11 particles with the Coulomb repulsion 1/r in a periodic 2D cell

11 identical classical particles lie in a periodic cell of area 11, which is a 1 : 2 rectangle. They and their images interact by v(r) = 1/r, in a uniform neutralizing background. Enclose e₀, the least value of the energy per particle e.

Bounds, including those on the frustration, are rounded outwards (lower ones down, upper ones up). Gaps come from the printed bounds.

The edges are 2.345, 4.69, and the wave exp(2πik·x) with indices (n₁ n₂) has k² = q/22, where q = 4n₁² + n₂². Take Ewald's split v = s + w with s = erfc(√π r)/r, and let a hat denote the Fourier transform. Then e = b + ½ Σ s(r) + ½ Σ m ŵ(k). The first sum is over a particle's partners and images, averaged over particles, and the second over k ≠ 0, with m = |Σ exp(2πik·x)|²/121. The constant is b = [−ŝ(0) − w(0)]/2 = −2. Both sums are nonnegative, and a particle's own images give 1.76×10⁻⁹, so e₀ ≥ −2.0000.

A Bravais lattice fits if its reciprocal basis has integer indices with determinant ±11. The best found are:
basis | q | first three r (partners) | ½ Σ s | ½ Σ m ŵ | e, at most
(1 4) (2 −3) | 20, 25 | 0.953 (2), 1.066 (2), 1.297 (2) | 0.0257 | 0.0257 | −1.9486
(2 −1) (1 5) | 17, 29 | 0.879 (2), 1.148 (2), 1.348 (2) | 0.0355 | 0.0355 | −1.9290
(1 3) (3 −2) | 13, 40 | 0.769 (2), 1.348 (2), 1.365 (2) | 0.07133 | 0.07133 | −1.8573
(1 2) (3 −5) | 8, 61 | 0.603 (2), 1.206 (2), 1.665 (2) | 0.219 | 0.219 | −1.562
The best of 304 numerical descents is lower by 0.0011. A particle's nearest partners average 1.45 at 0.96–0.97, 0.73 at 0.99, 0.36 at 1.03, 0.36 at 1.04, 0.36 at 1.08 and 0.18 at 1.09, and its verified energy gives e₀ ≤ −1.9497.

Following Delsarte and Yudin, move a function g(x) = Σ g_k cos(2πk·x)/11 from the first sum to the second. Both stay nonnegative if g lies below s summed over images and g_k ≥ −ŵ(k), and the bound rises by [g₀ − g(0)]/2. Linear programs find g, and Taylor bounds on boxes prove the inequality. Gaps are relative to the 0.0503 between b and the upper bound. Unused waves have g_k = 0, so their ½ Σ m ŵ is dropped, which is listed for the best trial on the same scale. The relaxed (dual) optimum can give an unused wave an impossible m ≤ −0.002, and the first with k² < 5.5 is named.
q up to | waves | lower bound | gap | dropped | violated | seconds
5 | 10 | −1.9955 | 91% | 50% | m(1 2) = −0.55 | 0.2
13 | 20 | −1.9808 | 62% | 47% | m(0 4) = −0.20 | 0.2
20 | 36 | −1.9738 | 48% | 21% | m(2 4) = −0.062 | 0.3
49 | 76 | −1.9570 | 15% | under 0.1% | m(2 6) = −0.090 | 0.2
73 | 120 | −1.9559 | 12% | under 0.1% | m(4 4) = −0.048 | 0.4
109 | 174 | −1.9559 | 12% | under 0.1% | m(4 7) = −0.064 | 0.4
So −1.9559 ≤ e₀ ≤ −1.9497.

Some waves of the best certificate, with m averaged over those related by symmetry (uncertified; 0 means zero within the solvers' tolerance):
indices | number | q | k | ŵ | ŵ + g_k | m, relaxed | m, trial
(0 1) | 2 | 1 | 0.213 | 2.78 | 2.84 | 0 | 7×10⁻⁶
(0 2) | 2 | 4 | 0.426 | 0.669 | 0.692 | 0 | 2×10⁻⁸
(1 0) | 2 | 4 | 0.426 | 0.669 | 0.690 | 0 | 4×10⁻⁶
(1 1) | 4 | 5 | 0.477 | 0.487 | 0.497 | 0 | 0.0002
(1 2) | 4 | 8 | 0.603 | 0.217 | 0.206 | 0 | 0.0027
(0 3) | 2 | 9 | 0.640 | 0.170 | 0.165 | 0 | 2×10⁻⁸
(1 3) | 4 | 13 | 0.769 | 0.0702 | 0.0488 | 0 | 0.0022
(0 4) | 2 | 16 | 0.853 | 0.0382 | 0.0251 | 0 | 0.00067
(2 0) | 2 | 16 | 0.853 | 0.0382 | 0.00884 | 0 | 3×10⁻⁷
(2 1) | 4 | 17 | 0.879 | 0.0314 | 0.00521 | 0 | 8×10⁻⁵
(1 4) | 4 | 20 | 0.953 | 0.0177 | 0.0018 | 0 | 0.30
(2 2) | 4 | 20 | 0.953 | 0.0177 | 0 | 0.21 | 0.074
(0 5) | 2 | 25 | 1.066 | 0.00707 | 0 | 0.49 | 0.17
(2 3) | 4 | 25 | 1.066 | 0.00707 | 0 | 0.73 | 0.59
(1 5) | 4 | 29 | 1.148 | 0.00349 | 0 | 0.042 | 0.0096
(2 4) | 4 | 32 | 1.206 | 0.00207 | 0.0030 | 0 | 0.0014
(0 6) | 2 | 36 | 1.279 | 0.00105 | 0 | 0.49 | 0.23
(3 0) | 2 | 36 | 1.279 | 0.00105 | 0 | 0.027 | 0.0012
(3 1) | 4 | 37 | 1.297 | 0.000888 | 0 | 0.0047 | 0.34
(1 7) | 4 | 53 | 1.552 | 6.44×10⁻⁵ | 0.0043 | 0 | 0.27
Over all waves, and from unrounded values, the trial's ½ Σ (ŵ + g_k) m is 85% of the gap, with 37% from (1 7), and its pairs' s − g is the rest.

The infinite triangular crystal has e = −1.9605. This cell provably frustrates it, by between 0.0046 and 0.011 per particle.